Proving the ground-state spin of a seven-site cluster with 16 bonds as a site energy varies

The seven sites have one orbital each, and the 16 bonds are 1–2–…–7, 1–3, 1–6, 1–7, 2–6, 2–7, 3–5, 3–7, 4–6, 4–7 and 5–7. The Hamiltonian is H = −t Σ hᵢⱼ + U Σ nᵢ↑nᵢ↓, where hᵢⱼ = Σσ (c†ᵢσ cⱼσ + h.c.) hops along a bond. Here t = −1 and U = 6, so energies are in units of |t|.

Let H(λ) be this Hamiltonian with the energy of site 7 raised by λ. E(S) is the finite model's lowest energy with six electrons and total spin S. Which spin is lowest at each point of 2 ≤ λ ≤ 5?

Lower bounds are rounded down, intervals where the spin is proved are rounded inwards, and those that contain a crossing outwards. Percentages come from the printed intervals.

Values on a grid prove nothing in between, but each E is a minimum of functions linear in λ, and so is concave. It therefore lies above the chord through any two lower bounds, between their points, and below the straight line ⟨H(λ)⟩ of any one trial state, whose slope is that state's occupation of the shifted sites. The lower bounds below come from verified Cholesky factorizations (the numbers of multiplets are 490 for S = 0 and 588 for S = 1; 0.5 s in all), and the lines from the lowest state at each point, rounded upwards.

λ | E(0) ≥ | line above E(0) | E(1) ≥ | line above E(1) | other spins ≥
2 | −3.8638 | −5.1182 + 0.6273λ | −4.0190 | −5.3855 + 0.6833λ | −3.8414
3 | −3.3390 | −4.5995 + 0.4203λ | −3.3954 | −5.077 + 0.5606λ | −3.2069
3.15 | −3.2994 | −3.6182 + 0.1013λ | −3.3128 | −5.0158 + 0.5407λ | −3.1213
3.5 | −3.2667 | −3.5685 + 0.0863λ | −3.1317 | −4.8598 + 0.4938λ | −2.9317
5 | −3.1700 | −3.41 + 0.0481λ | −2.9461 | −3.3309 + 0.077λ | −2.5748

The lines above E(0) from λ = 3.5 and 5 meet at λ ≈ 4.149, at a height of −3.2104. The nearest rival chord, under E(1), is at −3.0514 there and clears both ends too, so S = 0 on that whole interval. Between λ = 3.15 and 3.5, the chord under E(0) minus the line −5.0158 + 0.5407λ above E(1) goes from 0.013195 to −0.14335, which gives S = 1 from 3.15 up to 3.179. Between λ = 3.5 and 3.15, the chord under E(1) minus the line −3.5685 + 0.0863λ above E(0) goes from 0.13475 to −0.016145, which gives S = 0 from 3.5 down to 3.188. The points were chosen one at a time, each near the middle of a long stretch that was still open. Using every interval's chords and the lines from its two ends, they decide this much:

point added | proved | share of the range left open
2 and 5 | S = 1 on (2, 2.34); S = 0 on (4.28, 5) | 65%
3 | S = 1 on (2, 3.11); S = 0 on (3.74, 5) | 21%
3.5 | S = 1 on (2, 3.13); S = 0 on (3.2, 5) | 2.3%
3.15 | S = 1 on (2, 3.179); S = 0 on (3.183, 5) | 0.13%

The triplet and the singlet cross somewhere in 3.179 ≤ λ ≤ 3.183. At λ = 3.15 their lines' slopes are 0.5407 and 0.1013, so raising λ favours the singlet.